Temple and Lehmann bounds for a sum of two powers in the s wave

In the continuum in three dimensions, H = −∇² + V(r) (ħ = 1, mass ½), with V(r) = r − 1/√r. Bound the lowest level E with ℓ = 0, using N-term polynomials in r times r e^(−r) or in r² times r e^(−0.3r²) as reduced radial functions. Errors are relative to the kinetic energy.

Bounds are rounded outwards (lower ones down, upper ones up), and Temple's parameter ρ is rounded down. Errors and the gap come from the printed numbers.

Temple's bound, E ≥ ⟨H⟩ − σ²/(ρ − ⟨H⟩) with σ² = ⟨H²⟩ − ⟨H⟩², follows from (H − E)(H − ρ) ≥ 0. It needs a ρ above ⟨H⟩ and no higher than the rest of this sector's spectrum. Interval arithmetic shows V ≥ 4.882 − 0.01081344/sinh²(0.32r) − 5.52136704 sech²(0.32r). That Pöschl–Teller potential, a constant plus α²s(s − 1)/sinh²(αr) − α²b(b + 1) sech²(αr) with α = 0.32, s = 0.88 and b = 6.86, adds −α²(b − s − 2n)² to that constant for n nodes. It therefore has its second level at 4.882 − (0.32·3.98)² ≈ 3.260, so take ρ = 3.25. For reference, node counting gives 1.4378734 < E < 1.4378735, with a kinetic energy near 0.941. The tables give the N-term Ritz upper bound, that state's variance and Temple bound, and Lehmann's lower bound. Brackets give errors from the middle of the node count's interval.

For u = r e^(−r), Hu/u = 2/r − 1/√r − 1 + r. ⟨1/r⟩ = 1, ⟨1/√r⟩ = 3√2 √π/8 ≈ 0.939986 and ⟨r⟩ = 3/2 = 1.5, so ⟨H⟩ ≈ 1.56001. The square is 4/r² − 4/r^(3/2) − 3/r + 2/√r + 5 − 2√r − 2r + r², so ⟨H²⟩ ≈ 8.000 − 5.013 − 3.000 + 1.880 + 5.000 − 2.350 − 3.000 + 3.000 ≈ 4.517 and σ² ≈ 2.083. Temple subtracts 2.083/1.690 ≈ 1.233.
With u normalized and ru added, the matrices of 1, H and H² are S ≈ [[1, 1.5], [1.5, 3]], H ≈ [[1.56001, 2.32502], [2.32502, 6.44378]] and G ≈ [[4.51675, 2.10424], [2.10424, 19.2195]]. From the unrounded entries, Ritz's equation is λ² − 5.53169λ + 6.19558 ≈ 0. Lehmann's bound, the best Temple bound in the span, is the root below ρ of det(G − ρH − λ(H − ρS)), here λ² − 25.2087λ + 31.4465 ≈ 0.
N | Ritz | its σ² | its Temple bound | Lehmann
1 | 1.561 (13%) | 2.08 | 0.32 (119%) | 0.32 (119%)
2 | 1.560 (13%) | 2.01 | 0.37 (113%) | 1.316 (13%)
3 | 1.466 (3.0%) | 0.231 | 1.336 (11%) | 1.426 (1.3%)
4 | 1.4402 (0.25%) | 0.0531 | 1.410 (3.0%) | 1.4317 (0.66%)
6 | 1.438804 (0.099%) | 0.02501 | 1.424 (1.5%) | 1.4360 (0.20%)
8 | 1.437898 (0.0026%) | 0.00345 | 1.4359 (0.21%) | 1.43743 (0.047%)
At N = 8 (50 ms), the Ritz state's innermost 1% of probability carries 91% of σ², and its outermost 1% carries 2%. The node count's ρ = 3.37 would take Lehmann's bound to 1.43762 (0.027%).

For u = r e^(−0.3r²), Hu/u = −1/√r + 1.8 + r − 0.36r². ⟨1/√r⟩ ≈ 0.900148, ⟨r⟩ = 2√15/(3√π) ≈ 1.45673 and ⟨r²⟩ = 5/2 = 2.5, so ⟨H⟩ ≈ 1.45658. The square is 1/r − 3.6/√r + 3.24 − 2√r + 3.6r + 0.72r^(3/2) − 0.296r² − 0.72r³ + 0.1296r⁴, so ⟨H²⟩ ≈ 0.874039 − 3.240533 + 3.240000 − 2.356635 + 5.244232 + 1.350222 − 0.740000 − 3.496155 + 1.350000 ≈ 2.22517 and σ² ≈ 0.10354. Temple subtracts 0.10354/1.7934 ≈ 0.05773.
Adding r²u gives S ≈ [[1, 2.5], [2.5, 10.4167]], H ≈ [[1.45658, 3.73046], [3.73046, 24.1214]] and G ≈ [[2.22517, 6.00071], [6.00071, 68.171]]. From the unrounded entries, Ritz's equation is λ² − 4.95405λ + 5.09245 ≈ 0. Lehmann's is λ² − 5.95865λ + 6.37879 ≈ 0.
N | Ritz | its σ² | its Temple bound | Lehmann
1 | 1.457 (2.0%) | 0.104 | 1.398 (4.2%) | 1.398 (4.2%)
2 | 1.4557 (1.9%) | 0.102 | 1.398 (4.2%) | 1.398 (4.2%)
3 | 1.4420 (0.44%) | 0.0463 | 1.416 (2.3%) | 1.421 (1.8%)
4 | 1.4405 (0.28%) | 0.0362 | 1.420 (1.9%) | 1.422 (1.7%)
6 | 1.43880 (0.098%) | 0.0210 | 1.427 (1.2%) | 1.4281 (1.0%)
8 | 1.43833 (0.049%) | 0.0145 | 1.4303 (0.80%) | 1.4308 (0.75%)
At N = 8 (70 ms), the Ritz state's innermost 1% of probability carries 63% of σ², and its outermost 1% carries 4%.

With ρ = 3.25, the tables give at best 1.43743 ≤ E ≤ 1.437898, a gap of 0.050%.